Stacking of close-packed layers, with J₁, J₂ and J₃

An infinite stack of close-packed layers has each layer in position A, B or C, unlike the one below. Let σᵢ = +1 if the step to layer i is A→B, B→C or C→A, and −1 otherwise. The energy is the sum over i of w = −J₁σᵢ₋₁σᵢ − J₂σᵢ₋₂σᵢ − J₃σᵢ₋₃σᵢ. Bound the least energy per layer, E₀, over all sequences, for (J₁, J₂, J₃) = (−3, −1, 1), (3, −2, −3) and (2, −1, −2).

Call a layer h if its two neighbours have the same position, and c otherwise. Then σ changes sign exactly at the h layers, so the letters fix every term. A sequence is a walk v → v′ on 4 states, the last two symbols, and w(x) is the cost of appending x. For any function u, u(v′) − u(v) telescopes, so E₀ ≥ min [w + u(v′) − u(v)] over all steps. Any cycle's mean cost is an upper bound, and the best u reaches the minimum mean cycle.

For (−3, −1, 1), no step is cheaper than appending h to hc, so E₀ ≥ −3 − 1 − 1 = −5. Howard's policy iteration chooses one step p from each state, at first the cheapest. It keeps the best cycle, reroutes the states that miss it, and solves u(v) = w − (cycle mean) + u(v′) along p. The next round takes the steps of least w + u(v′). The table gives each round's p, after rerouting, and its u.

v | w(c) | w(h) | p₁ | u₁ | p₂ | u₂
cc | 3 | −3 | h | −4 | h | −2/3
ch | 3 | −3 | h | −2 | h | 0
hc | 5 | −5 | h | −6 | h | −8/3
hh | 1 | −1 | h | 0 | c | 2/3

Gaps are relative to the full range of the energy per layer, from the minimum to the maximum mean cycle, 16/3.
Round 1: repeating (h) = 2H gives E₀ ≤ −1. The worst step, hh → hc, gives E₀ ≥ 1 − 6 = −5, a gap of 75%.
Round 2: repeating (hch) = 9R gives E₀ ≤ −7/3. Take u = u₂. Then no excess Δ = w + u(v′) − u(v) + 7/3 is negative:

v | u | Δ(c) | Δ(h)
cc | −2/3 | 16/3 | 0
ch | 0 | 8/3 | 0
hc | −8/3 | 28/3 | 0
hh | 2/3 | 0 | 4/3

Δ vanishes along hh → hc → ch → hh, which repeats (chh), the polytype 9R with layers ABCBCACAB, so E₀ = (J₁ + J₂ − 3J₃)/3 = −7/3. No other cycle ties. A cheapest fault, …(chh) h (chh)…, pays 4/3 on hh → hh. Now vary J₂ alone. As E₀ is concave, certificates at the crossings and limits (not shown) prove the whole table.

a ground state | E₀ | range
(ch) = 4H | J₂ | J₂ ≤ −3
(chh) = 9R | (J₂ − 6)/3 | −3 ≤ J₂ ≤ 0
(h) = 2H | −2 − J₂ | J₂ ≥ 0

For (3, −2, −3), no step is cheaper than appending c to ch, so E₀ ≥ −3 − 2 − 3 = −8.

v | w(c) | w(h) | p₁ | u₁
cc | 2 | −2 | h | 0
ch | −8 | 8 | c | −8/3
hc | −4 | 4 | c | 2/3
hh | −2 | 2 | c | 10/3

Round 1: repeating (hcc) = 6H gives E₀ ≤ −14/3. Take u = u₁. Then no excess Δ = w + u(v′) − u(v) + 14/3 is negative:

v | u | Δ(c) | Δ(h)
cc | 0 | 20/3 | 0
ch | −8/3 | 0 | 56/3
hc | 2/3 | 0 | 16/3
hh | 10/3 | 0 | 20/3

Δ vanishes along ch → hc → cc → ch, which repeats (cch), the polytype 6H with layers ABCACB, so E₀ = (J₂ + 3J₃ − J₁)/3 = −14/3. No other cycle ties. A cheapest fault, …(cch) ch (cch)…, pays 16/3 on hc → ch. Now vary J₃ alone.

a ground state | E₀ | range
(cch) = 6H | (3J₃ − 5)/3 | J₃ ≤ −1/3
(ch) = 4H | −2 | −1/3 ≤ J₃ ≤ 1
(c) = 3C | −1 − J₃ | J₃ ≥ 1

For (2, −1, −2), no step is cheaper than appending c to ch, so E₀ ≥ −2 − 1 − 2 = −5.

v | w(c) | w(h) | p₁ | u₁
cc | 1 | −1 | h | 0
ch | −5 | 5 | c | −2
hc | −3 | 3 | c | 0
hh | −1 | 1 | c | 2

Round 1: repeating (hcc) = 6H gives E₀ ≤ −3. Take u = u₁. Then no excess Δ = w + u(v′) − u(v) + 3 is negative:

v | u | Δ(c) | Δ(h)
cc | 0 | 4 | 0
ch | −2 | 0 | 12
hc | 0 | 0 | 4
hh | 2 | 0 | 4

Δ vanishes along ch → hc → cc → ch, which repeats (cch), the polytype 6H with layers ABCACB, so E₀ = (J₂ + 3J₃ − J₁)/3 = −3. No other cycle ties. A cheapest fault, …(cch) ch (cch)…, pays 4 on hc → ch. Now vary J₂ alone.

a ground state | E₀ | range
(ch) = 4H | J₂ | J₂ ≤ −4
(cch) = 6H | (J₂ − 8)/3 | −4 ≤ J₂ ≤ 2
(c) = 3C | −J₂ | J₂ ≥ 2